A strict-correlation bound on the ground state of three electrons hopping on 11 sites of a triangular lattice

A finite lattice model has three spin-polarized electrons, at most one per site. Along two unit vectors at 60°, the sites are A (2,0), B (3,0), C (0,1), D (1,1), E (2,1), F (3,1), G (0,2), H (1,2), J (0,3), K (1,3), L (2,3):

     A B
  C D E F
   G H
    J K L

The softened Coulomb pair energy 500/√(r² + 4) is rounded to w = 224, 189, 177, 151, 139, 125 at squared distances r² = 1, 3, 4, 7, 9, 12. A neutralizing background, −(3/11)Σ_j w_ij, gives the rounded site energies v = A −506, B −486, C −476, D −546, E −553, F −494, G −519, H −560, J −500, K −506, L −456. With n_i counting the particles on site i, the Hamiltonian is Ĥ = T + Σ v_i n_i + W, where W is the total repulsion and T hops with amplitude −t = −30 along the bonds AB, AD, AE, BE, BF, CD, CG, DE, DG, DH, EF, EH, GH, GJ, HJ, HK, JK, KL. E₀ is its lowest eigenvalue.

Bounds are rounded outwards (lower ones down, upper ones up). Gaps come from the printed numbers.

The pair energies are
    B   C   D   E   F   G   H   J   K   L
A 224 189 224 224 189 177 189 151 151 139
B     151 189 224 224 151 177 139 151 151
C         224 177 139 224 189 177 151 125
D             224 177 224 224 189 177 151
E                 224 189 224 177 189 177
F                     151 189 151 177 189
G                         224 224 189 151
H                             224 224 189
J                                 224 177
K                                     224

Upper bounds. Without hopping, the best configuration (list of occupied sites) is DFJ, with repulsion 177 + 189 + 151 = 517 and site energy −1540, so E₀ ≤ −1023. A trial vector from diagonalizing 165 states gives E₀ ≤ −1228.30, with ⟨n⟩ = A 0.17, B 0.33, C 0.24, D 0.36, E 0.31, F 0.20, G 0.30, H 0.25, J 0.24, K 0.47, L 0.12 (rounding makes them total 2.99). Gaps are relative to the 205.30 that hopping gains.

Lower bounds. For any potential u, Ĥ = (T + Σ (v_i + u_i) n_i) + (W − Σ u_i n_i). The first part describes free fermions, and is at least the sum of its lowest filled levels, which are rounded down here. The second is classical, and is at least its minimum over the 165 configurations.
1. Take u = 0. The filled levels sum to −650.35 − 588.12 − 555.40 = −1793.87. The classical minimum is 427, at BCL. So E₀ ≥ −1366.87 (gap 67%).
2. Take u = −v, which leaves bare hopping. The filled levels sum to −114.26 − 71.66 − 43.58 = −229.50. The classical minimum is 517 − 1540 = −1023, at DFJ. So E₀ ≥ −1252.50 (gap 12%).
3. Take the mean field of the trial occupations, Σ_{j≠i} w_ij ⟨n_j⟩, rounded and shifted: u = (68, 6, 25, 66, 82, 44, 57, 110, 54, 0, 28). The filled levels sum to −579.56 − 540.59 − 518.06 = −1638.21. The classical minimum is 517 − 206 = 311, at AHL. So E₀ ≥ −1327.21 (gap 48%).
4. Maximize over u, which is Kohn–Sham theory with the strictly correlated functional, and round: u = (48, 24, 13, 86, 97, 25, 59, 109, 46, 47, 0). The filled levels sum to −571.91 − 531.08 − 503.25 = −1606.24. The classical minimum is 467 − 107 = 360, at AGL (tied with AHK, AHL, BDK, BGH, CEK, DEK and DFJ). So E₀ ≥ −1246.24 (gap 8.7%).

Before u is rounded, mixtures of the free ground states and of the classical minima share one density, A 0.19, B 0.29, C 0.28, D 0.34, E 0.30, F 0.24, G 0.30, H 0.26, J 0.25, K 0.42, L 0.14 (uncertified; rounding makes them total 3.01). The determinant of the filled levels is itself a trial state, with energy at most −1224.7. The gap of 17.94 has two sources: the trial vector lies 2.67 above step 4's sum of levels and 15.27 above its classical minimum. Eight of the vector's likeliest configurations are
configuration | repulsion W | Σu | W − Σu above its minimum | probability
BDK | 189 + 151 + 177 = 517 | 157 | 0 | 0.053
EGK | 189 + 189 + 189 = 567 | 203 | 4 | 0.046
BGK | 151 + 151 + 189 = 491 | 130 | 1 | 0.044
DEK | 224 + 177 + 189 = 590 | 230 | 0 | 0.042
CEK | 177 + 151 + 189 = 517 | 157 | 0 | 0.035
DFK | 177 + 177 + 177 = 531 | 158 | 13 | 0.032
BDJ | 189 + 139 + 189 = 517 | 156 | 1 | 0.031
BCK | 151 + 151 + 151 = 453 | 84 | 9 | 0.029

Changing the hopping, with u optimized anew and each gap relative to that hopping's gain:
t | E₀ ≥, with u = 0 | E₀ ≥, best u | E₀ ≤ | gap
5 | −1236.8 | −1055.95 | −1044.91 | 50%
15 | −1273.8 | −1131.79 | −1116.00 | 17%
30 | −1366.9 | −1246.24 | −1228.30 | 8.7%
50 | −1510.4 | −1399.02 | −1380.00 | 5.3%
100 | −1885.7 | −1781.35 | −1761.30 | 2.7%
300 | −3410.7 | −3311.14 | −3290.27 | 0.92%